Intermediate Hamiltonians for a soft-core van der Waals well in two dimensions

In the continuum in two dimensions, H = −∇² + V(r) (ħ = 1, mass ½), with V(r) = −50/(1 + r⁶). Bound the lowest level E with |m| = 1 and with |m| = 2, by splitting off a solvable Coulomb Hamiltonian H₀ and projecting the rest on N functions. Errors, in brackets, are relative to the binding energy.

Bounds are rounded outwards (lower ones down, upper ones up), and the Sturmians' κ and Z in the safe direction. Errors come from the printed numbers.

Write H = H₀ + W with W > 0. By Cauchy–Schwarz, W ≥ Σ|i⟩(B⁻¹)ᵢⱼ⟨j| for any N functions, where Bᵢⱼ = ⟨i|1/W|j⟩. Bazley takes H₀'s lowest eigenstates, so the levels are bounded below by those of an N×N matrix, but capped at the first level of H₀ that is left out. Ritz's upper bound uses ⟨i|W|j⟩ in place of B⁻¹. Integrals and eigenvalues are enclosed in interval arithmetic, and errors are measured from the middle of a validated node count's interval. The tables give that matrix's lowest eigenvalue, the cap, and the resulting bounds.

For |m| = 1, −34.82925 < E < −34.82924, and the next level is between −12.09 and −12.08. The base potential −34/r leaves W = 34/r − 50/(1 + r⁶). H₀'s levels begin −1156/9, −46.24 and −1156/49, and its first two reduced radial functions are r^(3/2) e^(−34r/3) and (1 − 68r/15)r^(3/2) e^(−34r/5). In the first, ⟨1/W⟩ ≈ 0.00823055, whose inverse 121.499 replaces ⟨W⟩ ≈ 206.911. For N = 2, with normalized functions, B ≈ [[0.00823055, −0.00825670], [−0.00825670, 0.104753]] and B⁻¹ ≈ [[131.930, 10.3988], [10.3988, 10.3659]].
N | matrix's lowest | cap | lower | Ritz | lower, next level
1 | −6.95 | −46.24 | −46.3 (33%) | 79 (327%) | −46.3 (283%)
2 | −38.45 | −1156/49 | −38.5 (11%) | −33.1 (5.0%) | −23.6 (95%)
3 | −37.84 | −1156/81 | −37.9 (8.8%) | −33.6 (3.5%) | −14.3 (18%)
4 | −37.40 | −1156/121 | −37.4 (7.4%) | −33.99 (2.4%) | −13.7 (13%)
6 | −36.99 | −1156/225 | −37.0 (6.2%) | −34.22 (1.7%) | −13.6 (13%)
The cap sets the lower bound on E at N = 1.

The deeper base −78/r, tuned for N = 6, has the levels −676, −243.36 and −6084/49. In its lowest state, ⟨1/W⟩ ≈ 0.001051905, whose inverse 950.656 replaces ⟨W⟩ ≈ 1302.0002. For N = 2, with normalized functions, B ≈ [[0.001051905, −0.0004284699], [−0.0004284699, 0.003584251]] and B⁻¹ ≈ [[999.316, 119.461], [119.461, 293.279]].
N | matrix's lowest | cap | lower | Ritz | lower, next level
1 | 274.7 | −243.36 | −244 (601%) | 627 (1900%) | −244 (1920%)
2 | 5.08 | −6084/49 | −124.2 (257%) | 24.5 (170%) | −125 (934%)
3 | −31.33 | −676/9 | −75.2 (116%) | −27.5 (21%) | −75.2 (522%)
4 | −34.82285 | −6084/121 | −50.3 (44%) | −34.751 (0.22%) | −50.3 (316%)
6 | −34.8397 | −27.04 | −34.840 (0.031%) | −34.817 (0.035%) | −27.1 (124%)
The cap sets the lower bound on E at N = 1, 2, 3 and 4.

Bound Coulomb states are not complete, but the Sturmians Sₙ, which are r^(3/2) e^(−κr) times Laguerre polynomials orthonormal in the weight 1/r, are. With a base −Z/r, they make H₀ + κ² diagonal, with entries 2κ(n + 1.5) − Z for n = 0, 1, …. Projecting W on Sₙ/r then proves E ≥ −κ² if that diagonal plus B⁻¹ is positive, and no omitted entry is negative. Any Z ≥ 32 keeps W positive, and Z is taken about as large as the omitted entries allow. The Ritz column uses its own κ, at which −κ² is its result. For N = 1, κ = 6.8 and Z = 34 give the entries −13.6 and 0, and B⁻¹ ≈ 19.9321 lifts the first to 6.3. For N = 2, κ = 5.943 and Z = 41.5 give the entries −23.671, −11.785 and 0.101. Then B ≈ [[0.03719871, −0.01221791], [−0.01221791, 0.05517896]], and the sum [[5.32007, 6.41930], [6.41930, 7.75923]] has determinant 0.072.
N | κ | Z | lower | Sturmian Ritz | time
1 | 6.8 | 34 | −46.3 (33%) | −24.1 (31%) | 0.2 s
2 | 5.943 | 41.5 | −35.32 (1.4%) | −33.2 (4.7%) | 0.5 s
3 | 5.9112 | 53 | −34.95 (0.35%) | −34.30 (1.5%) | 0.8 s
4 | 5.9048 | 64 | −34.867 (0.11%) | −34.65 (0.51%) | 1.1 s
6 | 5.90205 | 88 | −34.8342 (0.014%) | −34.811 (0.052%) | 1.7 s
From below, six Sturmians beat the best result with six bound states.

For |m| = 2, −24.67661 < E < −24.67660, and the next level is between −3.132 and −3.131. With the base −34/r, H₀'s levels begin −46.24, −1156/49 and −1156/81, and its first two reduced radial functions are r^(5/2) e^(−34r/5) and (1 − 68r/35)r^(5/2) e^(−34r/7). In the first, ⟨1/W⟩ ≈ 0.0662629, whose inverse 15.0914 replaces ⟨W⟩ ≈ 44.1975. For N = 2, with normalized functions, B ≈ [[0.06626288, −0.05113935], [−0.05113935, 0.1237171]] and B⁻¹ ≈ [[22.1611, 9.16046], [9.16046, 11.8695]].
N | matrix's lowest | cap | lower | Ritz | lower, next level
1 | −31.15 | −1156/49 | −31.2 (26%) | −2.0 (92%) | −23.6 (654%)
2 | −28.95 | −1156/81 | −29.0 (18%) | −21.4 (13%) | −14.3 (357%)
3 | −27.75 | −1156/121 | −27.8 (13%) | −23.0 (6.8%) | −9.56 (205%)
4 | −27.15 | −1156/169 | −27.2 (10%) | −23.6 (4.4%) | −6.94 (122%)
6 | −26.63 | −4 | −26.7 (8.2%) | −23.97 (2.9%) | −6.93 (121%)

The deeper base −68/r, tuned for N = 6, has the levels −184.96, −4624/49 and −4624/81. In its lowest state, ⟨1/W⟩ ≈ 0.00403080, whose inverse 248.090 replaces ⟨W⟩ ≈ 319.9603. For N = 2, with normalized functions, B ≈ [[0.004030797, −0.001834830], [−0.001834830, 0.01157727]] and B⁻¹ ≈ [[267.379, 42.3758], [42.3758, 93.0921]].
N | matrix's lowest | cap | lower | Ritz | lower, next level
1 | 63.13 | −4624/49 | −94.4 (283%) | 136 (651%) | −94.4 (2910%)
2 | −18.98 | −4624/81 | −57.1 (131%) | −11.0 (55%) | −57.1 (1720%)
3 | −24.6359 | −4624/121 | −38.3 (55%) | −24.42 (1.0%) | −38.3 (1120%)
4 | −24.6924 | −4624/169 | −27.4 (11%) | −24.617 (0.24%) | −27.4 (775%)
6 | −24.6937 | −16 | −24.694 (0.070%) | −24.654 (0.092%) | −16.0 (411%)
The cap sets the lower bound on E at N = 1, 2, 3 and 4.

With Sturmians, the entries are 2κ(n + 2.5) − Z. For N = 1, κ = 5.14 and Z = 35.8 give the entries −10.1 and 0.18, and B⁻¹ ≈ 10.1560 lifts the first to 0.056. For N = 2, κ = 5.008 and Z = 45 give the entries −19.96, −9.944 and 0.072. Then B ≈ [[0.04791136, −0.01099675], [−0.01099675, 0.04527295]], and the sum [[2.144205, 5.369087], [5.369087, 13.44839]] has determinant 0.0090.
N | κ | Z | lower | Sturmian Ritz | time
1 | 5.14 | 35.8 | −26.5 (7.4%) | −20.9 (15%) | 0.2 s
2 | 5.008 | 45 | −25.09 (1.7%) | −22.9 (7.2%) | 0.5 s
3 | 4.984 | 54 | −24.85 (0.70%) | −24.25 (1.7%) | 0.8 s
4 | 4.9722 | 64 | −24.723 (0.19%) | −24.33 (1.4%) | 1.2 s
6 | 4.96854 | 84 | −24.6864 (0.040%) | −24.625 (0.21%) | 1.8 s
From below, six Sturmians beat the best result with six bound states.